One hole at infinite repulsion on a graph of seven sites and eleven bonds

Six electrons, at most one to a site, move with the hopping T for each spin, whose one-particle matrix is also called T. For this Hamiltonian H, enclose the lowest eigenvalue E₀, and compare it with the fully polarized states, for
  (a) T = −(3c₁†c₂ + 3c₁†c₃ + c₂†c₃ + 3c₂†c₄ + 3c₃†c₅ + c₄†c₅ + c₄†c₆ + c₄†c₇ + c₅†c₆ + c₅†c₇ + 3c₆†c₇ + h.c.)
  (b) T = −(c₁†c₂ + c₁†c₃ + c₂†c₃ + c₂†c₄ + c₃†c₅ + 2c₄†c₅ + 2c₄†c₆ + 2c₄†c₇ + 2c₅†c₆ + 2c₅†c₇ + c₆†c₇ + h.c.)
  (c) T = −(c₁†c₂ + c₁†c₃ + c₂†c₃ + c₂†c₄ + c₃†c₅ + c₄†c₅ + c₄†c₆ + c₄†c₇ + c₅†c₆ + c₅†c₇ + c₆†c₇ + h.c.)

Bounds are rounded outwards (lower ones down, upper ones up). Percentages come from the rounded numbers as printed.

(a) Split a state by the hole's site. Each hop maps one part unitarily onto another, so by Cauchy–Schwarz the energy is at least that of one particle whose amplitudes are the parts' norms, with every hopping negative (Nagaoka). For a positive vector, the least ratio of image to vector bounds that matrix from below. The negative hoppings map (24, 25, 25, 19, 19, 12, 12) to (−150, −154, −154, −118, −118, −74, −74), so E₀ ≥ −25/4 = −6.25.

Among polarized electrons the hole moves with −T. For the hole's amplitudes x in a polarized state, xᵀ(5 − T)x = (1/5)(5x₁ + 3x₂ + 3x₃)² + (1/80)(16x₂ − 4x₃ + 15x₄)² + (3/16)(4x₃ + x₄ + 4x₅)² + (1/5)(x₄ + x₅ + 5x₆ + 3x₇)² + (1/20)(x₄ + x₅ + 8x₇)² + (7/4)x₄² + (7/4)x₅², so no polarized state lies below −5.

Pair the electrons instead, in singlets (i,j) = (c†ᵢ↑c†ⱼ↓ + c†ⱼ↑c†ᵢ↓)/√2, and add up one pairing for each site of the hole:
hole | singlets | amplitude a
1 | (2,5)(3,4)(6,7) | 6
2 | (1,5)(3,4)(6,7) | 5
3 | (1,4)(2,5)(6,7) | 5
4 | (1,5)(2,3)(6,7) | 4
5 | (1,4)(2,3)(6,7) | 4
6 | (1,7)(2,3)(4,5) | −2
7 | (1,6)(2,3)(4,5) | −2
A hop moves one end of a singlet, and each loop of 2k sites by which two pairings differ gives their overlap a factor (−½)ᵏ⁻¹. The hops have the overlaps 1 on 1–2, 1–3, 2–4, 3–5, 4–5, 6–7; −1/2 on 2–3, 4–6, 4–7, 5–6, 5–7. So ⟨H⟩ = −2Σ |Tᵢⱼ|·overlap·aᵢaⱼ/Σ aᵢ² = −2(90 + 90 − 25/2 + 60 + 60 + 16 + 4 + 4 + 4 + 4 + 12)/126 = −221/42 ≤ −5.2619, and no ground state is fully polarized.

Hence −6.25 ≤ E₀ ≤ −5.2619, a gap of 19% of the trial energy's depth below the spectrum's mean (at 0). Numerically (uncertified) E₀ ≈ −5.9148, so the upper bound has 66% of the slack.

(b) The negative hoppings map (2, 5, 5, 21, 21, 18, 18) to (−10, −28, −28, −119, −119, −102, −102), so E₀ ≥ −17/3 ≥ −5.6667.

For the hole's amplitudes x in a polarized state, xᵀ(3 − T)x = (1/3)(3x₁ + x₂ + x₃)² + (1/24)(8x₂ + 2x₃ + 3x₄)² + (1/40)(10x₃ − x₄ + 4x₅)² + (1/3)(2x₄ + 2x₅ + 3x₆ + x₇)² + (2/3)(x₄ + x₅ + 2x₇)² + (1/60)(6x₄ + x₅)² + (7/12)x₅², so no polarized state lies below −3.

Pair the electrons instead:
hole | singlets | amplitude a
1 | (2,7)(3,5)(4,6) | 1
2 | (1,3)(4,7)(5,6) | 2
3 | (1,5)(2,7)(4,6) | 2
4 | (1,3)(2,7)(5,6) | 7
5 | (1,3)(2,7)(4,6) | 7
6 | (1,3)(2,7)(4,5) | 6
7 | (1,3)(2,6)(4,5) | −2
The hops have the overlaps 1/4 on 1–2, 2–3; 1 on 1–3, 2–4, 3–5, 4–5, 4–6, 5–6, 6–7; −1/2 on 4–7, 5–7. So ⟨H⟩ = −2(1/2 + 2 + 1 + 14 + 14 + 98 + 84 + 14 + 84 + 14 − 12)/147 = −209/49 ≤ −4.2653, and no ground state is fully polarized.

Hence −5.6667 ≤ E₀ ≤ −4.2653, a gap of 33% of the trial energy's depth below the spectrum's mean (at 0). Numerically E₀ ≈ −4.4945, so the lower bound has 84% of the slack.

(c) The negative hoppings map (8, 13, 13, 22, 22, 19, 19) to (−26, −43, −43, −73, −73, −63, −63), so E₀ ≥ −73/22 ≥ −3.3182.

For the hole's amplitudes x in a polarized state, xᵀ(2 − T)x = (1/2)(2x₁ + x₂ + x₃)² + (1/6)(3x₂ + x₃ + 2x₄)² + (1/12)(4x₃ − x₄ + 3x₅)² + (1/2)(x₄ + x₅ + 2x₆ + x₇)² + (1/12)(3x₄ + 3x₅ + 2x₇)² + (7/6)x₇², so no polarized state lies below −2.

Pair the electrons instead:
hole | singlets | amplitude a
1 | (2,3)(4,7)(5,6) | 5
2 | (1,3)(4,7)(5,6) | 7
3 | (1,2)(4,7)(5,6) | 6
4 | (1,3)(2,7)(5,6) | 6
5 | (1,3)(2,6)(4,7) | −5
6 | (1,3)(2,5)(4,7) | −4
7 | (1,3)(2,4)(5,6) | 4
The hops have the overlaps 1 on 1–2, 1–3, 2–3, 2–4, 4–7, 5–6; −1/2 on 3–5, 4–5, 4–6, 5–7, 6–7. So ⟨H⟩ = −2(35 + 30 + 42 + 42 + 15 + 15 + 12 + 24 + 20 + 10 + 8)/203 = −506/203 ≤ −2.4926, and no ground state is fully polarized.

Hence −3.3182 ≤ E₀ ≤ −2.4926, a gap of 33% of the trial energy's depth below the spectrum's mean (at 0). Numerically E₀ ≈ −2.7168, so the lower bound has 73% of the slack.